Carrying a lower bound's operators from one geometry to the next: 4 electrons in 4 orbitals of CrON⁻

CrON⁻, linear at the metal. It lies along z. Bond lengths in Å: Cr–N 1.60. We keep 4 electrons in 4 localized RHF/def2-SVP orbitals, and freeze the other 36. Filled in the mean field: 1 = πy(Cr–N), 2 = pz(O). Empty: 3 = s(Cr), 4 = πy*(Cr–N).

Let a_p and b_p remove an up and a down electron from orbital p, and E_pq = a_p†a_q + b_p†b_q. Then H = Σ h_pq E_pq + ½ Σ (pq|rs) (E_pq E_rs − δ_qr E_ps) is defined by these rounded integrals, with h_pq = h_qp and (pq|rs) = (qp|rs) = (rs|pq). Any others are set to zero. That can drop small repulsion integrals, apart from their mean field, which we add to h. With that and the rounding, this H is only a model of the active space. Energies are in millihartree.
h11 = −1060, h22 = −1428, h33 = −758, h44 = −992, h14 = −90, h23 = −8
(11|11) = 490, (11|22) = 211, (11|33) = 277, (11|44) = 452, (22|22) = 739, (22|33) = 251, (22|44) = 340, (33|33) = 258, (33|44) = 301, (44|44) = 551
(13|13) = 11, (14|14) = 138, (23|23) = 4, (24|24) = 8, (34|34) = 5
(11|14) = −41, (11|23) = 4, (22|14) = 65, (33|14) = 28, (44|14) = 72, (44|23) = 5

E₀ is the lowest energy of this finite-basis H for 4 electrons with total spin 0. ⟨H⟩ is linear in the moments γ_pq = ⟨E_pq⟩ and Γ(pq|rs) = ⟨E_pq E_rs⟩ − δ_qr γ_ps, the spin-free one- and two-electron reduced density matrices (RDMs). As H is real, we can take the state to be real, with γ_pq = γ_qp and Γ(pq|rs) = Γ(rs|pq) = Γ(qp|sr). Minimizing ⟨H⟩ over all values of the moments that meet a chosen set of necessary conditions is a semidefinite program, and gives a lower bound (the variational 2-RDM method, or bootstrap).

Our operators are the excitations E_pq, the triplet excitations M_pq = √6 b_p†a_q, the singlet pairs S_pq = b_q a_p + b_p a_q, the triplet pairs T_pq = √6 a_q a_p, the hole pairs S† and T†, and c_p = √2 a_p and c†. The square roots only clear fractions. Averaging a state over all directions of its spin leaves γ and Γ unchanged, so we always do so, for trial states too. Then γ and Γ determine the averages of our operators' products. Normal ordering gives
⟨M_pq†M_rs⟩ = 3δ_pr γ_qs − Γ(qp|rs) − 2Γ(qs|rp)
⟨T_pq†T_rs⟩ = Γ(pr|qs) − Γ(ps|qr)

The N-representability conditions that we impose are:
- Sum rules, two for the number of electrons and one for the total spin: Σ γ_pp = 4, Σ_r Γ(pq|rr) = 3γ_pq and Σ_r Γ(pr|rq) = 0.
- Box bounds: 0 ≤ γ_pp ≤ 2, 0 ≤ Γ(pp|qq) ≤ 4, and any other γ is within ±1 and Γ within ±2.
- ⟨A†A⟩ ≥ 0 for each single operator A above.
- The square O†O has ⟨O†O⟩ ≥ 0 for every real combination O of the operators in a chosen basis, so that their moment matrix ⟨A†B⟩ is positive semidefinite. It has a block for each type of operator, and the constant 1 counts as type E. Complete blocks give the P (S, T), Q (S†, T†) and G (E, M) conditions.

This H is small enough to diagonalize, so we do that first. To make a trial state, we take the main kets of the exact lowest state, and optimize and round their amplitudes. This trial state, which we don't normalize, gives an upper bound. In its kets, pq creates the singlet pair a_p†b_q† + a_q†b_p†, and pp creates a_p†b_p†.
ψ = 200|11 22⟩ − 41|22 44⟩ + 11|14 22⟩ − 4|22 33⟩
Its energy is U ≈ −2931.823, and its correlation energy, counted from its first ket, is 29. The orbitals hold 1.91, 2.00, 0.00 and 0.09 electrons. By the gap we mean U minus the lower bound, and by a gain or loss a rise or fall of the lower bound. We also solve with complete blocks beforehand, and use that bound and E₀ to judge our progress and decide when to stop.

We start with an empty basis. The bound is then −3871.

At each step we look for single operators or small groups that would rule out the current minimizer, and shortlist them, mainly by cheap estimates that use ψ. We try each candidate by solving again, and keep the one that raises the bound most per operator. Those that we show or work through are picked afterwards: the winner, and a sample that favours large gains and violations. Choices are made before rounding, and ties or very near ties are broken arbitrarily. Gains, losses and computed bounds follow from the rounded gaps, so a very small gain or loss shows as zero. Moments, matrix entries, weights and other diagnostics are each rounded from unrounded values, so they can disagree in the last digits, or show as zero when small. Numbers are computed in floating point unless they are called proved. Proved bounds are rounded outwards, and the windows between them come from the printed numbers, as do percentages. By the minimizer we mean the optimal moments, taken near their analytic centre if they aren't unique.

The dual solution is a certificate: it writes ⟨H⟩ as the bound plus nonnegative terms, such as weighted squares. A term's slack is its value in ψ, so the slacks add up to the gap and show where the bound, or ψ, falls short. In a tight certificate, an operator's square can therefore have a large weight only if the operator nearly annihilates ψ. A certificate's split into squares isn't unique, so squares that we quote in different places can come from different splits. In tables, O combines the new operators, and perhaps some already in the basis, so that its square has a negative average at the minimizer.

Step 1. The gap is 939. We try 22 candidates, and show 6.
Terms with most slack, taking at most one from each block: 142(2 − Γ(11|14)) has 269; 138(2 + Γ(14|14)) has 222; 84(2 + Γ(14|44)) has 166.
The off-diagonal moments that lower the minimizer's energy most, relative to ψ, are Γ(14|44) = −2 (−0.02 in ψ; coefficient 144 in ⟨H⟩, counting every term with this moment), Γ(14|22) = −2 (0.17 in ψ; coefficient 130 in ⟨H⟩) and Γ(14|14) = −2 (−0.39 in ψ; coefficient 138 in ⟨H⟩).
add | O | ⟨O†O⟩ | in ψ | gain
E14, E41, E44 | E14 + E44 + 0.7 E41 | −8.6 | 0.69 | 385
M11, M14 | M11 + M14 | −12 | 0.1 | 422
M14, M44 | M14 − M44 | −12 | 0.1 | 168
M22, M23 | M22 + M23 | −12 | 0 | 16
M23, M33 | M23 + M33 | −12 | 0 | 10
S11†, S44† | S11† + 0.6 S44† | −3.4 | 0.60 | 239
We keep M11 and M14. The new certificate has M14 in the square of M14 + 0.82 M11, with weight 43.

Step 2. The gap is 517. We try 22 candidates, and show 7.
Terms with most slack: 138(2 + Γ(14|14)) has 222; 74(2 − Γ(14|33)) has 149.
Off the diagonal, the energy is lowered most by Γ(14|44) = −2 (−0.02 in ψ; coefficient 144 in ⟨H⟩), Γ(14|14) = −2 (−0.39 in ψ; coefficient 138 in ⟨H⟩) and γ14 = 1 (0.08 in ψ; coefficient −180 in ⟨H⟩).
add | O | ⟨O†O⟩ | in ψ | gain
E14, E33, E41 | E14 − E33 + 0.7 E41 | −8.6 | 0.49 | 356
M23 | M11 − M23 | −12 | <0.1 | 16
M41 | M14 − 0.6 M41 | −5.0 | 0.89 | 210
M44 | M14 − M44 | −12 | 0.1 | 28
S11, S44 | S44 + 0.6 S11 | −3.4 | 0.60 | 234
S14, S44 | S14 + S44 | −8.0 | 0.09 | 28
S11†, S44† | S11† + 0.6 S44† | −3.4 | 0.60 | 237
We keep M41, which moves an electron from πy(Cr–N) to πy*(Cr–N) and flips its spin. To see why M14 and M41 go together, note that M14|22 44⟩ = −M41|11 22⟩. These kets have amplitudes −41 and 200 in ψ, so they cancel in M14 − 0.2 M41. Its square averages to 0.0001 in ψ, against 0.24 for M14 alone. The new certificate has M41 in the square of M14 − 0.49 M41 + …, with weight 47, and its cross terms with M41 supply all of the coefficient 138 of Γ(14|14) in ⟨H⟩.

Steps 3 to 10, showing only what we keep:
step | gap | add | O | ⟨O†O⟩ | in ψ | gain
3 | 307 | E14, E33, E44 | E14 − 0.8 E33 + 0.8 E44 | −6.5 | 0.16 | 169
4 | 137.9 | M23, M44 | M23 − M44 | −10 | <0.1 | 54.9
5 | 83.0 | S11†, S33†, S44† | S11† + 0.9 S33† + 0.7 S44† | −11 | 4.1 | 44.8
6 | 38.2 | S22† | S22† + 0.7 S33† + 0.7 S44† | −11 | 3.8 | 24.0
7 | 14.19 | E23 | E23 + E44 | −3.8 | 0.17 | 3.87
8 | 10.32 | S33, S44 | S33 + S44 | −7.3 | 0.19 | 3.81
9 | 6.51 | E11, E41 | E14 − 0.5 E33 + 0.3 E41 − 0.1 E11 | −0.10 | 0.024 | 5.26
10 | 1.250 | 1 | E23 + 0.9 E44 + 0.5 E11 − 1.1 | −0.058 | 0.030 | 0.920

With 18 operators added, the gap is 0.330. We stop here, and accept this gap against the 0.084 that complete blocks would leave. We try removing each operator in turn, and drop M23, which adds little. The gap is then 0.330.

The sum-of-squares certificate for the conditions that we chose, rounded to rational numbers and verified in exact arithmetic, proves E₀ ≥ −2932.154. These are some of its main squares:
weight | operator | slack
126 | E14 − 0.24 E33 + 0.21 E41 + 0.26 + … | 0.005
86 | S11† + 0.21 S44† + 0.03 S33† | 0.087
41 | M11 + 0.72 M14 − 0.22 M44 − 0.08 M41 | 0.002
18 | E23 + 0.27 E44 + 0.22 E11 − 0.44 | 0.010
Note that E14|22 44⟩ = E41|11 22⟩. These kets have amplitudes −41 and 200 in ψ, so they cancel in E14 + 0.2 E41. Its square averages to 0.012 in ψ, against 0.092 for E14 alone.
Note that S11†|22 44⟩ = S44†|11 22⟩. These kets have amplitudes −41 and 200 in ψ, so they cancel in S11† + 0.2 S44†. Its square averages to 0.0017 in ψ, against 0.16 for S11† alone.
The sum E11 + E44 counts the electrons in πy(Cr–N) and πy*(Cr–N) together, and that number fluctuates much less than its parts: its variance is 0.0015 in ψ, against 0.16 for E44 alone.

With the trial state, we have proved −2932.154 ≤ E₀ ≤ −2931.823, a window of 0.331, or 1.1% of ψ's correlation energy. Our earlier diagonalization gave E₀ ≈ −2931.888, so the lower bound is off by 0.266 and the upper by 0.065.

The next geometry: 4 electrons in 4 orbitals of CrON⁻ with its Cr–O bond stretched to 2.60 Å. The orbitals are now 1 = π(Cr–N), 2 = σ(O–Cr–N), 3 = σ*(Cr–O), 4 = π*(Cr–N). We number each geometry's orbitals to match the last as well as we can, by their names, integrals and mean-field density, and carry each operator over by those numbers. H now has these integrals:
h11 = −1316, h22 = −1064, h33 = −619, h44 = −1033, h14 = 23, h23 = −39
(11|11) = 546, (11|22) = 274, (11|33) = 194, (11|44) = 422, (22|22) = 333, (22|33) = 330, (22|44) = 340, (33|33) = 437, (33|44) = 249, (44|44) = 648
(12|12) = 14, (13|13) = 4, (14|14) = 104, (23|23) = 106, (24|24) = 7, (34|34) = 3
(11|14) = −81, (11|23) = 43, (22|14) = 29, (22|23) = −45, (33|14) = 24, (33|23) = −136, (44|14) = 96, (44|23) = 57
(12|13) = 2, (12|34) = 3, (14|23) = 9, (24|34) = 3

As before, we first diagonalize H, solve with complete blocks, and make a trial state:
ψ = 500|11 22⟩ − 79|11 33⟩ − 65|22 44⟩ + 29|14 22⟩ − 19|11 23⟩ + 11|33 44⟩ − 6|14 23⟩ − 6|14 33⟩ + 5|23 44⟩
Its energy is U ≈ −2843.790, and its correlation energy, counted from its first ket, is 31. The orbitals hold 1.96, 1.95, 0.05 and 0.04 electrons.

With the same 17 operators, the bound is −2924.6 and the gap is 80.8. This is what removing some of them would lose, for the last H and for this one:
operator | loss before | loss now
E23 | 36.0 | 1185
E33 | 148.0 | 375
E41 | 2.69 | 35.5
E44 | 20.30 | 512
M44 | 0.065 | 0.1
S33 | 5.05 | 0.1

Step 1. The gap is 80.8. We try 22 candidates.
As a check, we then solve for each operator not yet in block E, with these gains: E12 → 0.0; E13 → 0.0; E21 → 0.0; E22 → 0.0; E24 → 0.0; E31 → 0.0; E32 → 28.0; E34 → 0.0; E42 → 0.0; E43 → 0.0.
And for each not yet in block M: M12 → 0.0; M13 → 0.0; M21 → 0.0; M22 → 0.0; M23 → 14.9; M24 → 0.0; M31 → 0.0; M32 → 3.8; M33 → 0.0; M34 → 0.0; M42 → 0.0; M43 → 0.0.
And for each not yet in block S: S11 → 0.0; S12 → 0.0; S13 → 0.0; S14 → 0.0; S22 → 0.0; S23 → 29.3; S24 → 0.0; S34 → 0.0.
And for each not yet in block S†: S12† → 0.0; S13† → 0.0; S14† → 0.0; S23† → 30.6; S24† → 0.0; S34† → 0.0.
The best of these is also the best of our candidates. We keep S23†, which puts a singlet pair into σ(O–Cr–N) and σ*(Cr–O). Since S23† puts an electron into the nearly full σ(O–Cr–N), it nearly annihilates ψ, and its square averages to only 0.0070 there. The new certificate has S23† in the square of S23† + 0.84 S22† + 0.22 S33† + 0.12 S44† + …, with weight 12, and its cross terms with S23† supply −53 of the coefficient −78 of γ23 in ⟨H⟩.

Step 2. The gap is 50.2. We try 22 candidates, and show 9.
Terms with most slack: 6.0(2 + Γ(12|43)) has 12; 6.0(2 + Γ(12|34)) has 12.
Off the diagonal, the energy is lowered most by Γ(23|33) = 0.16 (0.01 in ψ; coefficient −272 in ⟨H⟩), Γ(23|23) = −0.65 (−0.31 in ψ; coefficient 106 in ⟨H⟩), Γ(24|43) = −2 (0.00 in ψ; coefficient 6 in ⟨H⟩) and Γ(12|43) = −2 (0.00 in ψ; coefficient 6 in ⟨H⟩).
add | O | ⟨O†O⟩ | in ψ | gain
E12, E34 | E12 + E34 | −3.9 | 0.08 | 11.7
E24, E34 | E24 + E34 | −3.8 | 0.05 | 3.9
E32 | E23 − 0.5 E33 + 0.4 E32 | −0.19 | 0.16 | 16.9
M22 | M22 + 0.6 M14 | −0.072 | 0.047 | 0.3
M23 | M44 − 0.9 M23 | −6.9 | 0.14 | 16.4
M32 | M44 − 0.5 M32 | −2.8 | 1.5 | 3.8
S13, S24 | S13 + S24 | −3.8 | 0.09 | 11.6
S22 | S33 + 0.4 S22 | −0.16 | 0.23 | 6.8
T13, T24 | T24 + 0.9 T13 | −3.2 | 0.23 | 10.7
We keep E32, which moves an electron from σ(O–Cr–N) to σ*(Cr–O). Note that E23|11 33⟩ = E32|11 22⟩. These kets have amplitudes −79 and 500 in ψ, so they cancel in E23 + 0.16 E32. Its square averages to 0.0072 in ψ, against 0.056 for E23 alone. The new certificate has E32 in the square of E23 + 0.85 E44 + 0.19 E32 − 1.4 + …, with weight 117, and its cross terms with E32 supply 43 of the coefficient 106 of Γ(23|23) in ⟨H⟩.

Step 3. The gap is 33.3. We try 24 candidates, and show 9.
Slack in each block or other part of the certificate, leaving out any that rounds to zero: box bounds 27.9, single operators 0.6, E 3.6, S 0.1, S† 1.1.
Terms with most slack: 6.0(2 + Γ(12|43)) has 12; 6.0(2 + Γ(12|34)) has 12.
(a) The minimizer has Γ(12|34) = −2 (0.00 in ψ; coefficient 6 in ⟨H⟩), Γ(11|33) = 0.09, Γ(13|31) = −0.03, Γ(14|32) = 0.01, Γ(22|44) = 0.03 and Γ(24|42) = −0.03. For O = T13 + T24,
⟨O†O⟩ = [Γ(11|33) − Γ(13|31)] + [Γ(22|44) − Γ(24|42)] + 2[Γ(12|34) − Γ(14|32)] = 0.12 + 0.06 − 4.02 = −3.84, against 0.26 in ψ.
Adding T13 and T24 would constrain Γ(12|34), whose box-bound term has slack 12.0. They gain 11.3.
(b) The minimizer has γ33 = 0.06, γ44 = 0.06, Γ(11|44) = 0.03, Γ(14|41) = −0.01, Γ(22|33) = 0.02 and Γ(23|32) = 0.02. For O = M14 − M23,
⟨O†O⟩ = [3γ44 − 2Γ(11|44) − Γ(14|41)] + [3γ33 − 2Γ(22|33) − Γ(23|32)] + 2[2Γ(12|34) + Γ(14|32)] = 0.13 + 0.12 − 7.98 = −7.73, against 0.25 in ψ.
Adding M23 would constrain Γ(12|34) and Γ(12|31), whose box-bound terms have slack 12.0 + 3.9 = 15.9. It gains 15.4.
Gains from other candidates: E12, E34 and E43 → 23.6; E21 and E34 → 11.6; M32 → 3.5; S13 and S24 → 11.9; S23 → 0.9; T13†, T24† and T34† → 13.5; T14† and T23† → 0.0.
We keep M23, which moves an electron from σ*(Cr–O) to σ(O–Cr–N) and flips its spin. Since M23 takes an electron from the nearly empty σ*(Cr–O), it nearly annihilates ψ, and its square averages to only 0.15 there. The new certificate has M23 in the square of M23 − 0.92 M14 + 0.55 M11 + 0.24 M44, with weight 1.6, and its cross terms with M23 supply all of the coefficient 6 of Γ(12|34) in ⟨H⟩.

Step 4. The gap is 17.86. We try 17 candidates, and show 8.
Off the diagonal, the energy is lowered most by Γ(12|43) = −2 (0.00 in ψ; coefficient 6 in ⟨H⟩), Γ(23|23) = −0.38 (−0.31 in ψ; coefficient 106 in ⟨H⟩), Γ(11|23) = −0.151 (−0.124 in ψ; coefficient 86 in ⟨H⟩) and Γ(24|34) = −0.22 (0.00 in ψ; coefficient 6 in ⟨H⟩).
add | O | ⟨O†O⟩ | in ψ | gain
E12, E34 | E12 + E34 | −3.9 | 0.08 | 11.73
E24, E43 | E24 + 0.9 E43 | −0.32 | 0.043 | 0.84
M13, M24 | M13 − M24 | −7.8 | 0.01 | 5.78
M24, M43 | M43 − 0.9 M24 | −1.0 | 0.16 | 0.87
M32 | M23 − 0.2 M32 − 0.1 M41 | −0.20 | 0.069 | 3.62
S22 | S33 + 0.2 S22 | −0.13 | 0.007 | 4.15
S23 | S23 + S44 | −0.74 | 0.074 | 0.90
S14† | S14† + S23† | −3.9 | 0.02 | 0.15
We keep E12 and E34.

If a square averages to −v at the minimizer, forcing it up to zero should raise the bound by about kv²/2, where k is its stiffness. A new operator often gains more than that, since it allows other squares too. One extra solve gives the stiffness of every square: 1/k = gᵀ(∇²Φ)⁻¹g, where g is the gradient of that average with respect to the independent moments, and Φ = −μ Σ log det is the interior-point solver's barrier, summed over the blocks and scalar inequalities, at the central path's point with μ = gap/200. These estimates can be a poor guide, so we leave them out at steps where box bounds account for much of the gap, and out of a step's table, or its set of worked examples, if that has an estimate far above the gap.

Step 5. The gap is 6.13. We try 22 candidates, and show 9.
Slack by part: single operators 0.5, E 3.9, M 0.4, S 0.1, S† 1.2.
Terms with most slack: the square of E44 + 0.99 E23 + 0.91 E11 − 1.72 + … with weight 105 has 3.4; the square of S22† + 0.41 S23† + 0.22 S11† + 0.18 S33† + … with weight 43 has 0.8.
add | lowest eigenvector of the enlarged matrix | eigenvalue −v | eigenvector's square in ψ | k | kv²/2 | gain
E13, E42 | 0.9 E13 + 0.3 E34 + 0.2 E42 + 0.06 E12 | −0.076 | 0.10 | 0.045 | <0.01 | 0.24
E24, E43 | 0.7 E24 + 0.6 E43 + 0.2 E12 + 0.1 E34 | −0.19 | 0.024 | 0.17 | <0.01 | 1.25
E42 | 0.8 E12 + 0.6 E34 + 0.1 E42 | −0.016 | 0.042 | 1.4 | <0.01 | 0.00
M22 | 0.7 M22 + 0.5 M14 − 0.4 M23 − 0.3 M44 + … | −0.13 | 0.027 | 0.014 | <0.01 | 1.19
M24, M43 | 0.7 M43 − 0.7 M24 | −0.56 | 0.081 | 39 | 6.1 | 0.91
M32 | 0.8 M23 + 0.6 M14 − 0.2 M32 − 0.2 M41 + … | −0.30 | 0.11 | 23 | 1.0 | 3.83
S22 | S33 + 0.2 S22 + 0.2 S44 | −0.14 | 0.006 | 330 | 3.2 | 4.42
S23 | 0.7 S23 + 0.7 S44 + … | −0.38 | 0.036 | 90 | 6.5 | 0.95
S12†, S34† | S12† + 0.2 S34† | −0.095 | 0.077 | 100 | 0.45 | 0.30
We keep S22, which takes a singlet pair from σ(O–Cr–N). Note that S33|11 33⟩ = S22|11 22⟩. These kets have amplitudes −79 and 500 in ψ, so they cancel in S33 + 0.16 S22. Its square averages to 0.0001 in ψ, against 0.10 for S33 alone. The new certificate has S22 in the square of S33 + 0.16 S22 + …, with weight 72, and its cross terms with S22 supply 46 of the coefficient 106 of Γ(23|23) in ⟨H⟩.

With 6 operators added, the gap is 1.709. We stop here, and accept this gap against the 0.808 that complete blocks would leave. We try removing each operator in turn, but drop none.

The sum-of-squares certificate for the conditions that we chose, rounded to rational numbers and verified in exact arithmetic, proves E₀ ≥ −2845.500. These are some of its main squares:
weight | operator | slack
145 | E23 + 0.96 E44 + 0.88 E11 − 1.7 + … | 0.16
135 | E14 + 0.17 E44 + 0.14 E41 − 0.15 + … | 0.09
81 | M14 + 0.54 M11 − 0.15 M44 − 0.09 M41 + … | 0.01
72 | S33 + 0.16 S22 + … | 0.01

With the trial state, we have proved −2845.500 ≤ E₀ ≤ −2843.790, a window of 1.710, or 5.5% of ψ's correlation energy. Our earlier diagonalization gave E₀ ≈ −2843.828, so the lower bound is off by 1.672 and the upper by 0.038.

The next geometry: 4 electrons in 4 orbitals of CrON⁻ with its Cr–O bond stretched to 3.75 Å. The orbitals are now 1 = π(Cr–N), 2 = σ(Cr–N), 3 = σ*(Cr–O), 4 = π*(Cr–N). H now has these integrals:
h11 = −1584, h22 = −1699, h33 = −390, h44 = −1366, h14 = 10, h23 = −86
(11|11) = 537, (11|22) = 429, (11|33) = 132, (11|44) = 433, (22|22) = 503, (22|33) = 176, (22|44) = 505, (33|33) = 641, (33|44) = 163, (44|44) = 638
(12|12) = 25, (13|13) = 2, (14|14) = 113, (23|23) = 20, (24|24) = 12
(11|14) = −78, (11|23) = 31, (22|14) = 34, (22|23) = 27, (33|14) = 16, (33|23) = −86, (44|14) = 95, (44|23) = 33
(12|13) = 2, (12|34) = 2

As before, we first diagonalize H, solve with complete blocks, and make a trial state:
ψ = 100|11 22⟩ − 15|22 44⟩ + 6|14 22⟩ − |11 33⟩
Its energy is U ≈ −3877.515, and its correlation energy, counted from its first ket, is 17.5. The orbitals hold 1.95, 2.00, 0.00 and 0.05 electrons.

With the same 23 operators, the bound is −3878.163 and the gap is 0.648. This is what removing some of them would lose, for the last H and for this one:
operator | loss before | loss now
E12 | 12.00 | 7.79
E14 | 24.18 | 8.14
E32 | 12.26 | 0.018
E33 | 25.94 | 72.3
E34 | 12.00 | 7.79
E41 | 3.91 | 0.496
M11 | 2.13 | 0.484
S44 | 3.37 | 0.636

We add nothing here, and accept this gap against the 0.215 that complete blocks would leave. We try removing each operator in turn, but drop none.

The sum-of-squares certificate for the conditions that we chose, rounded to rational numbers and verified in exact arithmetic, proves E₀ ≥ −3878.163. These are some of its main squares:
weight | operator | slack
130 | E14 + 0.17 E44 + 0.15 E41 − 0.19 + … | 0.02
69 | M14 + 0.63 M11 − 0.2 M44 − 0.1 M41 + … | 0.001
65 | E23 − 0.75 E33 + 0.6 E44 − 1.08 + … | 0.06
50 | S11† + 0.15 S44† + … | 0.02

With the trial state, we have proved −3878.163 ≤ E₀ ≤ −3877.514, a window of 0.649, or 3.7% of ψ's correlation energy. Our earlier diagonalization gave E₀ ≈ −3877.685, so the lower bound is off by 0.478 and the upper by 0.171.

Here is a summary, with the gap that each H has if we give it the final basis, or complete blocks:
Cr–O in Å | gap at first | added | dropped | kept | gap then | with the final basis | with complete blocks
1.63 | 939 | 18 | 1 | 17 | 0.330 | 0.325 | 0.084
2.6 | 80.8 | 6 | 0 | 23 | 1.709 | 1.709 | 0.808
3.75 | 0.648 | 0 | 0 | 23 | 0.648 | 0.648 | 0.215